Consistent marginals for the spin-(2, ½) XX chain

Each cell n ∈ ℤ has spins aₙ and bₙ of lengths 2 and ½ (ħ = 1), and

H = Σₙ [−(aˣₙbˣₙ + aʸₙbʸₙ) − (bˣₙaˣₙ₊₁ + bʸₙaʸₙ₊₁)].

Bound the ground-state energy per cell, e, by requiring a cluster's density matrix to look translation invariant.

Gaps and percentages come from the printed, rounded numbers, unless stated otherwise.

On the consecutive sites a₁, b₁, a₂, b₂, a₃ (written a₁…a₃), sharing each term equally among its copies gives

K = −(1/2) (aˣ₁bˣ₁ + aʸ₁bʸ₁ + aˣ₂bˣ₂ + aʸ₂bʸ₂ + bˣ₁aˣ₂ + bʸ₁aʸ₂ + bˣ₂aˣ₃ + bʸ₂aʸ₃),

whose translates add up to H. The lowest sectors of K begin at −2.207371 for total Sᶻ = 0 (74 states), −2.185 for ±1 (70) and −2.115 for ±2 (58). So e ≥ −2.20738 (bounds are verified and rounded outwards). Averaged over translations, the true state has the same reduced density matrix (marginal) on a₁b₁a₂ and a₂b₂a₃, and minimizing ⟨K⟩ under that condition raises the bound to −2.20170. To see what matters, each row below requires one more operator to have the same mean on all its copies in the cluster. Each was picked for its gain and simplicity, from up to 13 tried at that step. Any last rows that gained almost nothing are left out.

operator | copies' means in the previous optimal density matrix | e ≥ | part of the full gain so far
(aᶻₙ)² | 0.64, 0.79, 0.64 | −2.20373 | 64%
aˣₙbˣₙ + aʸₙbʸₙ | 1.120, 1.084 | −2.20189 | 97%

The multipliers of these conditions add terms that cancel between translates. Rounded, they give the certificate

K′ = −0.4 (aˣ₁bˣ₁ + aʸ₁bʸ₁) − 0.6 (aˣ₂bˣ₂ + aʸ₂bʸ₂) − 0.5 (bˣ₁aˣ₂ + bʸ₁aʸ₂) − 0.5 (bˣ₂aˣ₃ + bʸ₂aʸ₃) − 0.02 (aᶻ₁)² + 0.04 (aᶻ₂)² − 0.02 (aᶻ₃)².

The lowest sectors of K′ begin at −2.201931 for total Sᶻ = 0, −2.188 for ±1 and −2.141 for ±2. So e ≥ −2.20194. The last row's −2.20189 uses the multipliers before rounding, and the full −2.20170 uses all the conditions, in separate certificates.

On a₁…b₃, equal shares give −2.2239, and equal marginals on a₁…b₂ and a₂…b₃ give −2.1944.

operator | copies' means in the previous optimal density matrix | e ≥ | part of the full gain so far | lost if only this row is dropped (from unrounded values)
aˣₙbˣₙ + aʸₙbʸₙ | 1.08, 1.03, 1.19 | −2.1963 | 94% | 95%
(aᶻₙ)² | 0.67, 0.80, 0.73 | −2.1950 | 98% | 4%
aᶻₙbᶻₙ₊₁ | −0.005, −0.020 | −2.1949 | 98% | 0.6%

Rounded, the multipliers of these conditions give

K″ = −0.4 (aˣ₁bˣ₁ + aʸ₁bʸ₁) − 0.55 (aˣ₂bˣ₂ + aʸ₂bʸ₂) − 0.05 (aˣ₃bˣ₃ + aʸ₃bʸ₃) − 0.5 (bˣ₁aˣ₂ + bʸ₁aʸ₂) − 0.5 (bˣ₂aˣ₃ + bʸ₂aʸ₃).

The multiplier of (aᶻₙ)² rounds to zero. The multiplier of aᶻₙbᶻₙ₊₁ rounds to zero. The lowest sectors of K″ begin at −2.19645 for total Sᶻ = ±½, −2.160 for ±3/2 and −2.085 for ±5/2. So e ≥ −2.1965. The last row's −2.1949 uses the multipliers before rounding, and the full −2.1944 uses all the conditions, in separate certificates.

Matrix-product states of bond dimension χ give e ≤ −2.155 (χ = 2), −2.166 (χ = 4), −2.167 (χ = 8) and −2.168 (χ = 16 to 32). The best product state found has −2.000, so the correlation energy is about 0.168. The table's three lower bounds impose no condition, equal means for the terms of H, and equal marginals. The gap from the third to −2.168 is given relative to the correlation energy.

best cluster tried of each length | states | no condition | terms of H | marginals | gap | time
a₁b₁a₂ | 50 | −2.237 | −2.237 | −2.237 | 41% | 0.07 s
a₁…b₂ | 100 | −2.268 | −2.237 | −2.237 | 41% | 0.1 s
a₁…a₃ | 500 | −2.20738 | −2.206 | −2.20170 | 20% | 0.5 s
a₁…b₃ | 1000 | −2.2239 | −2.1963 | −2.1944 | 16% | 2 s

Hence −2.1944 ≤ e ≤ −2.168. The lower bound comes from the marginals on a₁…b₃, by a separate certificate that is not printed. On a₁…b₃, operators outside H close 7% of the gap left at −2.1963.

uncertified mean | optimum on 5 spins | on 6 | trial state
aˣₙbˣₙ + aʸₙbʸₙ | 1.101 | 1.096 | 1.084
bˣₙaˣₙ₊₁ + bʸₙaʸₙ₊₁ | 1.101 | 1.098 | 1.084
(aᶻₙ)² | 0.734 | 0.757 | 0.798

The optimum has entropy under 0.01 bits on a₁…a₃ but 1.89 on a₁b₁a₂, a drop that no translation-invariant state can have. On a₁…b₃ the drop is 0.96 bits.